Ternary alloy on the kagome lattice: how to share the energy among clusters

The infinite kagome lattice consists of the integer points (x, y) with x and y not both even, with metric R² = x² + xy + y². Each site holds an atom X, Y or Z. An X or Y has the energy −μ, and a pair of them has V, labelled by its symmetry class and species. Z has no energy.

class | R² | example | pairs per site
1 | 1 | (1,0) to (0,1) | 2
2 | 3 | (−1,0) to (0,1) | 2

Bound the ground-state energy per site, E₀, for (V₁_XX, V₁_YY, V₁_XY, V₂_XX, V₂_YY, V₂_XY, μ_X, μ_Y) = (3, 1, 1, 1, 1, −1, 1, 2), (3, 1, 1, 1, 1, 1, 4, 5) and (5, 5, 5, 1, 1, 2, 4, 6).

With θ and P the fractions of sites and of ordered pairs that hold those species, the energy per site is E = 2V₁_XX P₁_XX + 2V₁_YY P₁_YY + 4V₁_XY P₁_XY + 2V₂_XX P₂_XX + 2V₂_YY P₂_YY + 4V₂_XY P₂_XY − μ_X θ_X − μ_Y θ_Y. If a cluster's energy ε averages to E over its symmetry images, then E₀ ≥ min ε. Equal shares divide each coefficient by the number of such terms in the cluster. Optimized shares, from a linear program, move weight between terms that are congruent under the lattice's symmetries. Consistent marginals also allow differences of congruent products that are not in H, which average to zero too. Every bound is checked exactly on all states. The clusters need not be nested, and a site's letter also stands for its value.

sites | cluster | terms in θ_X, θ_Y, P₁_XX, P₁_YY, P₁_XY, P₂_XX, P₂_YY, P₂_XY | states up to symmetry
4 | a (0,−1), b (−1,0), c (1,0), d (0,1) | 4, 4, 2, 2, 4, 2, 2, 4 | 27
6 | a (0,−1), b (1,−1), c (−1,0), d (1,0), e (−1,1), f (0,1) | 6, 6, 6, 6, 12, 6, 6, 12 | 92
7 | a (0,−1), b (1,−1), c (−1,0), d (1,0), e (−1,1), f (0,1), g (1,1) | 7, 7, 8, 8, 16, 6, 6, 12 | 1134

The 4-site cluster can be checked by hand. The table below lists its states up to symmetry, with their sums of the terms in θ_X, θ_Y, P₁_XX, P₁_YY, P₁_XY, P₂_XX, P₂_YY, P₂_XY, and their energies.
For (3, 1, 1, 1, 1, −1, 1, 2), equal shares for (θ_X, θ_Y, P₁_XX, P₁_YY, P₁_XY, P₂_XX, P₂_YY, P₂_XY) are (−1/4, −1/2, 3, 1, 1, 1, 1, −1), which gives ε₁ ≥ −7/4.
For (3, 1, 1, 1, 1, 1, 4, 5), equal shares are (−1, −5/4, 3, 1, 1, 1, 1, 1), which gives ε₂ ≥ −5/2.
For (5, 5, 5, 1, 1, 2, 4, 6), equal shares are (−1, −3/2, 5, 5, 5, 1, 1, 2), which gives ε₃ ≥ −3.

abcd | sums of its terms | 4ε₁ | 4ε₂ | 2ε₃
ZZZZ | 0, 0, 0, 0, 0, 0, 0, 0 | 0 | 0 | 0
ZZZX | 1, 0, 0, 0, 0, 0, 0, 0 | −1 | −4 | −2
ZZZY | 0, 1, 0, 0, 0, 0, 0, 0 | −2 | −5 | −3
ZZXX | 2, 0, 1, 0, 0, 0, 0, 0 | 10 | 4 | 6
ZZXY | 1, 1, 0, 0, 1, 0, 0, 0 | 1 | −5 | 5
ZZYY | 0, 2, 0, 1, 0, 0, 0, 0 | 0 | −6 | 4
ZXZX | 2, 0, 0, 0, 0, 1, 0, 0 | 2 | −4 | −2
ZXZY | 1, 1, 0, 0, 0, 0, 0, 1 | −7 | −5 | −1
ZXXZ | 2, 0, 0, 0, 0, 0, 0, 0 | −2 | −8 | −4
ZXXX | 3, 0, 1, 0, 0, 1, 0, 0 | 13 | 4 | 6
ZXXY | 2, 1, 0, 0, 1, 0, 0, 1 | −4 | −5 | 7
ZXYZ | 1, 1, 0, 0, 0, 0, 0, 0 | −3 | −9 | −5
ZXYX | 2, 1, 0, 0, 1, 1, 0, 0 | 4 | −5 | 5
ZXYY | 1, 2, 0, 1, 0, 0, 0, 1 | −5 | −6 | 6
ZYZY | 0, 2, 0, 0, 0, 0, 1, 0 | 0 | −6 | −4
ZYXX | 2, 1, 1, 0, 0, 0, 0, 1 | 4 | 3 | 7
ZYXY | 1, 2, 0, 0, 1, 0, 1, 0 | 3 | −6 | 4
ZYYZ | 0, 2, 0, 0, 0, 0, 0, 0 | −4 | −10 | −6
ZYYX | 1, 2, 0, 0, 1, 0, 0, 1 | −5 | −6 | 6
ZYYY | 0, 3, 0, 1, 0, 0, 1, 0 | 2 | −7 | 3
XXXX | 4, 0, 2, 0, 0, 2, 0, 0 | 28 | 16 | 16
XXXY | 3, 1, 1, 0, 1, 1, 0, 1 | 11 | 7 | 17
XXYY | 2, 2, 1, 1, 0, 0, 0, 2 | 2 | 6 | 18
XYXY | 2, 2, 0, 0, 2, 1, 1, 0 | 10 | −2 | 14
XYYX | 2, 2, 0, 0, 2, 0, 0, 2 | −6 | −2 | 18
XYYY | 1, 3, 0, 1, 1, 0, 1, 1 | 1 | −3 | 15
YYYY | 0, 4, 0, 2, 0, 0, 2, 0 | 8 | −4 | 12

For (3, 1, 1, 1, 1, −1, 1, 2), take species Y at (0,1); species X at (1,0); otherwise species Z, with periods (2,0), (0,2) (3-site cell). Its moments (θ_X, θ_Y, P₁_XX, P₁_YY, P₁_XY, P₂_XX, P₂_YY, P₂_XY) are (1/3, 1/3, 0, 0, 1/6, 0, 0, 1/6), so E₀ ≤ −1. The table gives a lowest state of each cluster under equal shares, and its lower bounds. Gaps, in brackets, are relative to the ordering energy (a uniformly random configuration’s energy minus this one’s), 1/3 + 1 = 4/3. Consistent marginals gain nothing over optimized shares on these clusters. An entry “same” repeats the bound to its left.

sites | lowest state | equal | optimized
4 | ZXZY | −7/4 (56%) | same
6 | ZXYZZY | −7/6 (13%) | same
7 | ZXYZZYY | −13/12 (6.3%) | −1

So E₀ = −1. On 7 sites equal shares pick ZXYZZYY, which, averaged over the cluster's symmetries, gives ⟨bʸdʸ⟩ = 0 but ⟨dʸgʸ⟩ = 1/2 (aˣ is 1 if a holds X, and otherwise 0), although these are congruent.

For (3, 1, 1, 1, 1, 1, 4, 5), take species Z where x + y ≡ 0 mod 2; otherwise species Y (3-site cell). Its moments are (0, 2/3, 0, 1/3, 0, 0, 1/3, 0), so E₀ ≤ −2. Gaps, in brackets, are relative to the ordering energy, −7/9 + 2 = 11/9. Consistent marginals gain nothing over optimized shares on these clusters.

sites | lowest state | equal | optimized
4 | ZYYZ | −5/2 (41%) | same
6 | ZYYYYZ | −2 | same
7 | ZYYZYZY | −191/84 (22%) | −2

So E₀ = −2. On 7 sites equal shares pick ZYYZYZY, which gives ⟨dʸ⟩ = 0 but ⟨gʸ⟩ = 1.

For (5, 5, 5, 1, 1, 2, 4, 6), take species Y where x + y ≡ 0 mod 2; otherwise species Z (3-site cell). Its moments are (0, 1/3, 0, 0, 0, 0, 0, 0), so E₀ ≤ −2. Gaps, in brackets, are relative to the ordering energy, 22/9 + 2 = 40/9. Consistent marginals gain nothing over optimized shares on these clusters.

sites | lowest state | equal | optimized
4 | ZYYZ | −3 (23%) | same
6 | ZZYYZZ | −2 | same
7 | ZYZZYZY | −18/7 (13%) | −2

So E₀ = −2.

The linear programs for the two largest clusters took 0.05 s on 6 sites and 0.6 s on 7 sites.